A spin glass with unequal bonds on the checkerboard lattice, repeating every 18 sites

The infinite checkerboard lattice consists of the integer points (x, y) with x + y odd, with metric R² = x² + y². Only symmetries that also keep the grid of points with x and y both even count. Spins σ = ±1 have H = −Σ J σσ′, with bonds on the pairs at R² = 2 and those at 4 with a grid point at their midpoint. The couplings have periods (6,0) and (0,6). A cell's sites are a (1,0), b (3,0), c (5,0), d (0,1), e (2,1), f (4,1), g (1,2), h (3,2), i (5,2), j (0,3), k (2,3), l (4,3), m (1,4), n (3,4), o (5,4), p (0,5), q (2,5), r (4,5). Two letters name a bond, which may cross into the next cell. Unless listed, J = 1.

Sample 1: J = −1 on ab, ae, aq, be, br, cp, eg, eq, fr, jo, kn, mp; J = −2 on ap, dj, gh, lr, no; J = 2 on bq, gk, hk, ij, kq, mo, op; J = −3 on bc, gi, jm; J = 3 on cf, fh, fi, fl, gj, ln, mn.
Sample 2: J = −1 on be, br, dp, fl, gi, hi, il, lr, mp, nq, nr; J = −2 on eq, mq; J = 2 on ad, ae, bq, cr, dg, di, fr, gk, hk, jo, kn, op; J = 3 on aq, bf, cd, dj, eg, ek, ij, jm, jp, lo.
Sample 3: J = −1 on ac, be, br, cd, eg; J = −2 on hi, mp; J = 2 on ad, bq, fh, fl, gi, hl, ij, op, or; J = −3 on ae, cr, fi; J = 3 on di, dj, ek, fr, gk, km, ln, mn, nq.
Sample 4: J = −1 on bq, cf, eg, fr, gk, hk, hl, kn, mn, op; J = −2 on ae, jo, jp; J = 2 on br, cr, dp, gj, no, nr, or; J = −3 on dg, fl, mq, nq; J = 3 on bc, cp, dj, fh, il, lr.

Bound each sample's ground-state energy per cell, E₀, over all configurations of the infinite lattice.

Per cell, E = −S + 2W, where S is the sum of the strengths |J|, and W is that sum over the broken (positive) terms. A loop with a negative product of J is frustrated: it must break a bond. If such loops are weighted so that those through each term add to at most its strength, their total weight is at most W. Those tried here repeat no letter, and loops must close in the infinite lattice.

Sample 1 has S = 86. Its shortest candidates have 3 terms (abe, adp, aeq, bcf, cdp, cfr, dgi, dgj, dij, egk, ghk, gij, jop, kmn, knq, lno, lnr, lor, mop, nor), and the best weights give W ≥ 14. Breaking ae, bf, cr, dg, dp, gk, ij, jo, kn, lo, mp, nr in every cell would pay for these, but gives bcfr no break. Allowing up to 4, 5, 6 terms (39, 77, 225 candidates) gives 15, 15, 16.
The certificate puts weight 2 on ghk; 1 on adp, abe, bcf, cfr, dgj, dij, gij, kmn, lnr, lno, apmq, jmop, bcpor, gilnoj. So E₀ ≥ −86 + 2·16 = −54.
Setting σ = +1 only on b, g, j, r, and reversing all spins with each step of (0,6), breaks ae, bf, dg, dp, fr, gk, ij, jp, kn, mp, no, nr, or, so W = 16 and E₀ = −54. The shortest loops proved 88% of W. A ground state can break terms with spare strength only at zero density, and here these are ac, bc, bq, cd, cf, eg, eh, ek, eq, fh, fi, fl, gi, hi, hl, jm, kq, lr, mn, mo, nq.

Sample 2 has S = 88. Its shortest candidates have 3 terms (abe, adp, aeq, bcr, bfr, cdp, dgi, fhi, fhl, gij, jmp, kmq, knq, lor, mop, nor), and the best weights give W ≥ 9. Breaking ae, br, dp, fh, gi, kq, mp, or in every cell would pay for these, but gives ijol no break. Allowing up to 4, 5 terms (35, 71 candidates) gives 10, 13.
The certificate puts weight 1 on adp, aeq, abe, bfr, dgi, jmp, knq, nor, ijol, adgeq, cpolr, fhknl, hijol. So E₀ ≥ −88 + 2·13 = −62.
Setting σ = +1 only on q, r, and reversing all spins with each step of (0,6), breaks ap, be, br, cp, eq, fl, gi, hi, il, kq, mp, or, so W = 13 and E₀ = −62. The shortest loops proved 69% of W.

Sample 3 has S = 89. Its shortest candidates have 3 terms (acp, aeq, beq, bfr, cdp, cfr, egh, egk, fil, hil, jmp, mop), and the best weights give W ≥ 8. Breaking bf, cf, cp, eg, eq, il, jm, mo in every cell would pay for these, but gives apmq no break. Allowing up to 4, 5, 6 terms (28, 58, 200 candidates) gives 9, 13, 15.
The certificate puts weight 1 on aeq, acp, cfr, egk, hil, jmp, mop, behf, bqnr, adgke, cdifr, hijol, adigke, bcronq, difrop. So E₀ ≥ −89 + 2·15 = −59.
Setting σ = +1 only on a, b, c, i, p, and reversing all spins with each step of (6,0), breaks ad, aq, bf, bq, cd, cf, cp, dp, eg, il, jo, jp, mo, so W = 15 and E₀ = −59. The shortest loops proved 53% of W. Strength is spare on ab, dj, fh, fi, fl, gh, gi, gj, hk, ij, km, kn, kq, ln, lr, mn, mq, nq.

Sample 4 has S = 84. Its shortest candidates have 3 terms (abe, abq, aeq, bcf, beq, bfr, dgi, dgj, egh, ehk, fil, hil, jmo, jmp, jop, kmq, mnq, mop), and the best weights give W ≥ 13. Breaking aq, be, bf, di, eh, fi, gj, hi, jm, km, mn, op in every cell would pay for these, but gives adge no break. Allowing up to 4, 5, 6 terms (35, 75, 233 candidates) gives 15, 31/2, 16.
The certificate puts weight 2 on dgj; 1 on aeq, abe, bfr, dgi, egh, fil, jmp, kmq, mnq, cpor, fhil, hknl, ijorl, cdjolf. So E₀ ≥ −84 + 2·16 = −52.
Setting σ = −1 only on e, k, l, m, n, o, p, r, and reversing all spins with each step of (0,6), breaks aq, be, cf, dg, eh, fr, il, jm, kn, kq, mn, op, so W = 16 and E₀ = −52. The shortest loops proved 81% of W. Strength is spare on ac, ad, ap, bc, bq, br, cp, cr, dp, ek, fh, gk, jp, lr, mo, mq, no, nq, nr.

All this took 0.4 s, with the cell's loops already listed.